Ising model on the stacked kagome lattice, with J₁, J₁′, J₂, W and h

The infinite stacked kagome lattice consists of the integer points (x, y, z) with x and y not both even, with metric R² = x² + xy + y² + z². Each site has a spin σ = ±1, and H = Σ J σᵢσⱼ + Σ W σᵢσⱼσₖ − Σ h σᵢ, counting each pair once, with couplings labelled by symmetry class. W acts on every image of the right triangle (1,0,0), (0,1,0), (1,0,1) (8 per site).

class | R² | example | pairs per site
1 | 1 | (1,0,0) to (0,1,0), Δz = 0 | 2
1′ | 1 | (1,0,0) to (1,0,1), Δz = ±1 | 1
2 | 2 | (0,1,0) to (1,0,1) | 4

Bound the ground-state energy per site, E₀, for (J₁, J₁′, J₂, W, h) = (3, 2, −1, −1, 1), (8, 7, 3, −1, 8) and (5, −3, 1, 1, 33).

With spatial averages M = ⟨σ⟩, C = ⟨σᵢσⱼ⟩ and T = ⟨σᵢσⱼσₖ⟩, the energy per site is E = 2J₁C₁ + J₁′C₁′ + 4J₂C₂ + 8WT − hM. An inequality that holds in every state of a small cluster can be averaged over all the cluster's symmetry images. That makes it a linear constraint on these moments in any configuration, periodic or not. Below, a, b, c, … are the values on a cluster's sites, in order, and brackets give the classes of their pairs. Each step adds a constraint that the last optimum violates, and minimizes E again. The steps were picked from a wider search, with the final certificate known.

For (3, 2, −1, −1, 1), E = −M + 6C₁ + 2C₁′ − 4C₂ − 8T. Term by term, E ≥ −21 at the moments (M, C₁, C₁′, C₂, T) = (1, −1, −1, 1, 1).
On the pair a (1,0,0), b (1,0,1) [in class 1′], L₁ = ⟨(1−a)(1−b)⟩ = 1 − 2M + C₁′ ≥ 0. It was −2 at the last optimum; now linear programming gives E ≥ −20 at (0, −1, −1, 1, 1).
On the triangle a (1,0,0), b (0,1,0), c (1,1,1) [ab in class 1; ac, bc in 2], ⟨(a+b−c)²⟩ = 3 + 2C₁ − 4C₂ ≥ 1, as the sum is odd, so L₂ = 1 + C₁ − 2C₂ ≥ 0. It was −2; now E ≥ −16 at (0, −1, −1, 0, 1).
On (1,0,0), (0,1,0), (1,1,0) [all pairs in class 1], (a+b+c)² ≥ 1 gives L₃ = 1 + 3C₁ ≥ 0. It was −2; now E ≥ −40/3 at (0, −1/3, −1, 1/3, 1).
On (1,0,0), (0,1,0), (1,0,1) [ab in 1; ac in 1′; bc in 2; abc in T], L₄ = ⟨(1+a)(1−b)(1+c)⟩ = 1 + M − C₁ + C₁′ − C₂ − T ≥ 0. It was −1; now E ≥ −37/3 at (1/3, −1/3, −1/3, 1/3, 1).
On the sites of L₄, L₅ = ⟨(1−a)(1−b)(1−c)⟩ = 1 − 3M + C₁ + C₁′ + C₂ − T ≥ 0. It was −4/3; now E ≥ −34/3 at (0, −1/3, 0, 1/3, 1).
On the sites of L₄, L₆ = ⟨(1+a)(1+b)(1−c)⟩ = 1 + M + C₁ − C₁′ − C₂ − T ≥ 0. It was −2/3; now E ≥ −28/3 at (0, −1/3, −1/3, 1/3, 2/3).
On the square a (1,0,0), b (0,1,0), c (1,0,1), d (0,1,1), add these lines, whose means follow the arrows:
  −(a + b + c + d) → −4M
  2(ab + cd) → 4C₁
  2(ac + bd) → 4C₁′
  2(ad + bc) → 4C₂
  −3(abc + abd + acd + bcd) → −12T
Over 2⁴ states the least sum is −4, so L₇ = 1 − M + C₁ + C₁′ + C₂ − 3T ≥ 0. It was −4/3; now E ≥ −19/3 at (−1/3, −1/3, −1/3, 1/3, 1/3).
The certificate is E + 19/3 = (5/2)L₂ + (1/3)L₃ + (1/2)L₄ + (3/4)L₆ + (9/4)L₇, in which no term is negative. From above, a search of periodic cells suggests σ = +1 only at (1,0,0), (1,1,1), with periods (2,0,0), (0,2,0), (0,0,2) (6-site cell). Per cell 8 of 12, 4 of 6 and 8 of 24 pairs are antiparallel, which matches the optimum, so E₀ = −19/3.
Relative to the ordering energy (a uniformly random configuration’s energy minus this one’s), 19/3, the gap went 232%, 216%, 153%, 111%, 95%, 79%, 47%, 0, and dropping one constraint reopens it to 53% (L₂), 11% (L₃), 11% (L₄), 32% (L₆) or 47% (L₇). As C₁′ = −1/3 + (1/3)L₃ + (1/2)L₄ − (1/2)L₆, any configuration within ε of E₀ has −1/3 − (2/3)ε ≤ C₁′ ≤ −1/3 + ε.

For (8, 7, 3, −1, 8), E = −8M + 16C₁ + 7C₁′ + 12C₂ − 8T. With L₁ to L₇, E ≥ −19 at (−1/3, −1/3, −1, −1, −1/3).
On the sites of L₂, (a+b+c)² ≥ 1 gives L₈ = 1 + C₁ + 2C₂ ≥ 0. It was −4/3; now E ≥ −41/3 at (−1/6, −1/3, −1, −1/3, −1/6).
On (1,0,0), (0,1,0), (1,0,1) [ab in 1; ac in 1′; bc in 2], (a+b+c)² ≥ 1 gives L₉ = 1 + C₁ + C₁′ + C₂ ≥ 0. It was −2/3; now E ≥ −35/3 at (0, −1/3, −1/3, −1/3, 0).
On a (1,0,0), b (0,1,0), c (1,1,0), d (1,0,1), e (0,1,1), add:
  −(a + b + d + e) → −4M
  2(ab + ac + bc + de) → 8C₁
  2(ad + be) → 4C₁′
  2(ae + bd + cd + ce) → 8C₂
  −(abd + abe + ade + bde) → −4T
Over 2⁵ states the least sum is −4, so L₁₀ = 1 − M + 2C₁ + C₁′ + 2C₂ − T ≥ 0. It was −2/3; now E ≥ −25/3 at (0, −1/3, −1, 1/3, 0).
The certificate is E + 25/3 = (4/3)L₃ + (3/4)L₅ + (3/4)L₇ + (1/2)L₉ + 5L₁₀. Take σ = −1 only where x + y + z ≡ 0 mod 2 (6-site cell). Per cell 8 of 12, 6 of 6 and 8 of 24 pairs are antiparallel, which matches the optimum, so E₀ = −25/3.
Relative to the ordering energy, 25/3, the gap went 128%, 64%, 40%, 0, and dropping one constraint reopens it to 8.0% (L₃), 4.8% (L₅), 8.0% (L₇) or 40% (L₁₀). Dropping just L₉ costs nothing. For general couplings the multipliers are (2J₁ − 4J₂)/3 on L₃, (2J₁′ − 8J₂ + 8W + 3h)/8 on L₅, (2J₁′ − 8J₂ − 24W − h)/8 on L₇, (6J₁′ − 8J₂ + 8W − h)/4 on L₉ and 4J₂ − J₁′ on L₁₀. Varying h alone, the proof holds for 6 ≤ h ≤ 10. Above 10 the structure is beaten by σ = −1 only where y ≡ 0 mod 2 (3-site cell), with moments (1/3, −1/3, 1, −1/3, 1/3).

For (5, −3, 1, 1, 33), E = −33M + 10C₁ − 3C₁′ + 4C₂ + 8T. With L₁ to L₁₀, E ≥ −46 at (1, −1/3, 1, 1/3, −1).
On (1,0,0), (0,1,0) [in class 1], L₁₁ = ⟨(1−a)(1−b)⟩ = 1 − 2M + C₁ ≥ 0. It was −4/3; now E ≥ −38 at (1, 1, 1, −1, −1).
On (0,1,0), (1,0,1) [in class 2], L₁₂ = ⟨(1−a)(1−b)⟩ = 1 − 2M + C₂ ≥ 0. It was −2; now E ≥ −30 at (1, 1, 1, 1, −1).
On the sites of L₄, L₁₃ = ⟨(1+a)(1−b)(1−c)⟩ = 1 − M − C₁ − C₁′ + C₂ + T ≥ 0. It was −2; now E ≥ −68/3 at (1/3, −1/3, −1/3, −1/3, −1).
On the tetrahedron a (1,0,0), b (0,1,0), c (1,1,0), d (1,0,1) [ab, ac, bc in 1; ad in 1′; bd, cd in 2], ⟨(a+b+c+d−1)²⟩ = 5 − 8M + 6C₁ + 2C₁′ + 4C₂ ≥ 1, so L₁₄ = 2 − 4M + 3C₁ + C₁′ + 2C₂ ≥ 0. It was −4/3; now E ≥ −158/7 at (3/7, −1/7, −1/7, 1/7, −1).
On the sites of L₄, L₁₅ = ⟨(1−a)(1−b)(1+c)⟩ = 1 − M + C₁ − C₁′ − C₂ + T ≥ 0. It was −4/7; now E ≥ −41/2 at (1/2, 0, 0, 0, −1/2).
On a (1,0,0), b (0,1,0), c (1,1,0), d (1,0,1), e (0,1,1) [ab, ac, bc, de in 1; ad, be in 1′; ae, bd, cd, ce in 2], ⟨(a+b+c+d+e−2)²⟩ = 9 − 20M + 8C₁ + 4C₁′ + 8C₂ ≥ 1, so L₁₆ = 2 − 5M + 2C₁ + C₁′ + 2C₂ ≥ 0. It was −1/2; now E ≥ −96/5 at (3/5, 1/5, 1/5, 1/5, −1/5).
On a (1,0,0), b (0,1,0), c (1,1,0), d (1,0,1), e (0,1,1), f (1,1,1) [ab, ac, bc, de, df, ef in 1; ad, be, cf in 1′; ae, af, bd, bf, cd, ce in 2], ⟨(a+b+c+d+e+f−3)²⟩ = 15 − 36M + 12C₁ + 6C₁′ + 12C₂ ≥ 1, so L₁₇ = 7 − 18M + 6C₁ + 3C₁′ + 6C₂ ≥ 0. It was −4/5; now E ≥ −55/3 at (2/3, 1/3, 1/3, 1/3, 0).
The certificate is E + 55/3 = (7/4)L₁ + L₁₂ + (9/4)L₁₃ + (23/4)L₁₅ + (13/12)L₁₇. Take σ = −1 only at (1,0,0), with periods (2,0,0), (0,2,0), (0,0,2) (6-site cell). Per cell 4 of 12, 2 of 6 and 8 of 24 pairs are antiparallel, which matches the optimum, so E₀ = −55/3.
Relative to the ordering energy, 55/3, the gap went 151%, 107%, 64%, 24%, 23%, 12%, 4.7%, 0, and dropping one constraint reopens it to 15% (L₁), 9.8% (L₁₃), 23% (L₁₅) or 4.7% (L₁₇). Dropping just L₁₂ costs nothing. For general couplings the multipliers are (2J₁′ + 8W + h − 4J₁ − 8J₂)/4 on L₁, h − 2J₁ − 2J₁′ − 4J₂ − 24W on L₁₂, (2J₁′ + 8J₂ + 40W − h)/4 on L₁₃, (h − 2J₁′ − 8J₂ − 8W)/4 on L₁₅ and (4J₁ + 2J₁′ + 8J₂ + 24W − h)/12 on L₁₇. Varying h alone, the proof holds for 32 ≤ h ≤ 42.

The searches whose results were kept took 1 s.